Kerr modes with pair hopping on a tetrahedron

The a are boson annihilation operators, with no limit on the numbers n = a†a. Enclose the lowest eigenvalue E₀ of
  (a) H = −8a₁†a₁ − 8a₂†a₂ − 8a₃†a₃ − 8a₄†a₄ + 4a₁†²a₁² + 4a₂†²a₂² + 4a₃†²a₃² + 4a₄†²a₄² − (8a₁² + 8a₂² + 8a₃² + 8a₄² + a₂†²a₁² + a₃†²a₁² + a₄†²a₁² + a₃†²a₂² + a₄†²a₂² + a₄†²a₃² + h.c.)
  (b) H = a₁†a₁ + a₂†a₂ + a₃†a₃ + a₄†a₄ + 7a₁†²a₁² + 7a₂†²a₂² + 7a₃†²a₃² + 7a₄†²a₄² − (12a₁² + 12a₂² + 12a₃² + 12a₄² + 2a₂†²a₁² + 2a₃†²a₁² + 2a₄†²a₁² + 2a₃†²a₂² + 2a₄†²a₂² + 2a₄†²a₃² + h.c.)
  (c) H = −8a₁†a₁ − 8a₂†a₂ − 8a₃†a₃ − 8a₄†a₄ + 5a₁†²a₁² + 5a₂†²a₂² + 5a₃†²a₃² + 5a₄†²a₄² − (3a₁² + 3a₂² + 3a₃² + 3a₄² + a₂†²a₁² + a₃†²a₁² + a₄†²a₁² + a₃†²a₂² + a₄†²a₂² + a₄†²a₃² + h.c.)

(a) With |A|² = A†A, put each term that changes the n's into a square:
  |a₁² − a₂²|² = a₁†²a₁² + a₂†²a₂² − (a₂†²a₁² + h.c.)
  |a₁² − a₃²|² = a₁†²a₁² + a₃†²a₃² − (a₃†²a₁² + h.c.)
  |a₁² − a₄²|² = a₁†²a₁² + a₄†²a₄² − (a₄†²a₁² + h.c.)
  |a₂² − a₃²|² = a₂†²a₂² + a₃†²a₃² − (a₃†²a₂² + h.c.)
  |a₂² − a₄²|² = a₂†²a₂² + a₄†²a₄² − (a₄†²a₂² + h.c.)
  |a₃² − a₄²|² = a₃†²a₃² + a₄†²a₄² − (a₄†²a₃² + h.c.)
  (2/3)|−12 + a₁²|² = 96 + (2/3)a₁†²a₁² − (8a₁² + h.c.)
  (2/3)|−12 + a₂²|² = 96 + (2/3)a₂†²a₂² − (8a₂² + h.c.)
  (2/3)|−12 + a₃²|² = 96 + (2/3)a₃†²a₃² − (8a₃² + h.c.)
  (2/3)|−12 + a₄²|² = 96 + (2/3)a₄†²a₄² − (8a₄² + h.c.)
Since a†²a² = n(n − 1), what is left is −384 and a function of each whole number n:
  (1/3)n₁(n₁ − 1) − 8n₁ ≥ −52, at n₁ = 12
  (1/3)n₂(n₂ − 1) − 8n₂ ≥ −52, at n₂ = 12
  (1/3)n₃(n₃ − 1) − 8n₃ ≥ −52, at n₃ = 12
  (1/3)n₄(n₄ − 1) − 8n₄ ≥ −52, at n₄ = 12
The squares are nonnegative, so adding all this gives E₀ ≥ −592.

For an upper bound, take coherent states with α = (3.5, 3.5, 3.5, 3.5), which replace each a and a† by its α. Then ⟨H⟩ = −8·12.25 − 8·12.25 − 8·12.25 − 8·12.25 + 4·150.0625 + 4·150.0625 + 4·150.0625 + 4·150.0625 − 16·12.25 − 16·12.25 − 16·12.25 − 16·12.25 − 2·150.0625 − 2·150.0625 − 2·150.0625 − 2·150.0625 − 2·150.0625 − 2·150.0625 = −575.75.

Hence −592 ≤ E₀ ≤ −575.75, a gap of 2.8% of the trial energy's depth below the vacuum (at 0).

(b) Take
  2|a₁² − a₂²|² = 2a₁†²a₁² + 2a₂†²a₂² − (2a₂†²a₁² + h.c.)
  2|a₁² − a₃²|² = 2a₁†²a₁² + 2a₃†²a₃² − (2a₃†²a₁² + h.c.)
  2|a₁² − a₄²|² = 2a₁†²a₁² + 2a₄†²a₄² − (2a₄†²a₁² + h.c.)
  2|a₂² − a₃²|² = 2a₂†²a₂² + 2a₃†²a₃² − (2a₃†²a₂² + h.c.)
  2|a₂² − a₄²|² = 2a₂†²a₂² + 2a₄†²a₄² − (2a₄†²a₂² + h.c.)
  2|a₃² − a₄²|² = 2a₃†²a₃² + 2a₄†²a₄² − (2a₄†²a₃² + h.c.)
  |−12 + a₁²|² = 144 + a₁†²a₁² − (12a₁² + h.c.)
  |−12 + a₂²|² = 144 + a₂†²a₂² − (12a₂² + h.c.)
  |−12 + a₃²|² = 144 + a₃†²a₃² − (12a₃² + h.c.)
  |−12 + a₄²|² = 144 + a₄†²a₄² − (12a₄² + h.c.)
What is left is −576 and
  n₁ ≥ 0, at n₁ = 0
  n₂ ≥ 0, at n₂ = 0
  n₃ ≥ 0, at n₃ = 0
  n₄ ≥ 0, at n₄ = 0
So E₀ ≥ −576.

For an upper bound, take coherent states with α = (3.5, 3.5, 3.5, 3.5). Then ⟨H⟩ = 12.25 + 12.25 + 12.25 + 12.25 + 7·150.0625 + 7·150.0625 + 7·150.0625 + 7·150.0625 − 24·12.25 − 24·12.25 − 24·12.25 − 24·12.25 − 4·150.0625 − 4·150.0625 − 4·150.0625 − 4·150.0625 − 4·150.0625 − 4·150.0625 = −526.75.

Hence −576 ≤ E₀ ≤ −526.75, a gap of 9.3% of the trial energy's depth below the vacuum (at 0).

(c) Take
  |a₁² − a₂²|² = a₁†²a₁² + a₂†²a₂² − (a₂†²a₁² + h.c.)
  |a₁² − a₃²|² = a₁†²a₁² + a₃†²a₃² − (a₃†²a₁² + h.c.)
  |a₁² − a₄²|² = a₁†²a₁² + a₄†²a₄² − (a₄†²a₁² + h.c.)
  |a₂² − a₃²|² = a₂†²a₂² + a₃†²a₃² − (a₃†²a₂² + h.c.)
  |a₂² − a₄²|² = a₂†²a₂² + a₄†²a₄² − (a₄†²a₂² + h.c.)
  |a₃² − a₄²|² = a₃†²a₃² + a₄†²a₄² − (a₄†²a₃² + h.c.)
  |−3 + a₁²|² = 9 + a₁†²a₁² − (3a₁² + h.c.)
  |−3 + a₂²|² = 9 + a₂†²a₂² − (3a₂² + h.c.)
  |−3 + a₃²|² = 9 + a₃†²a₃² − (3a₃² + h.c.)
  |−3 + a₄²|² = 9 + a₄†²a₄² − (3a₄² + h.c.)
What is left is −36 and
  n₁(n₁ − 1) − 8n₁ ≥ −20, at n₁ = 4
  n₂(n₂ − 1) − 8n₂ ≥ −20, at n₂ = 4
  n₃(n₃ − 1) − 8n₃ ≥ −20, at n₃ = 4
  n₄(n₄ − 1) − 8n₄ ≥ −20, at n₄ = 4
So E₀ ≥ −116.

For an upper bound, take coherent states with α = (1.8, 1.8, 1.8, 1.8). Then ⟨H⟩ = −8·3.24 − 8·3.24 − 8·3.24 − 8·3.24 + 5·10.4976 + 5·10.4976 + 5·10.4976 + 5·10.4976 − 6·3.24 − 6·3.24 − 6·3.24 − 6·3.24 − 2·10.4976 − 2·10.4976 − 2·10.4976 − 2·10.4976 − 2·10.4976 − 2·10.4976 = −97.4592.

Hence −116 ≤ E₀ ≤ −97.4592, a gap of 19% of the trial energy's depth below the vacuum (at 0).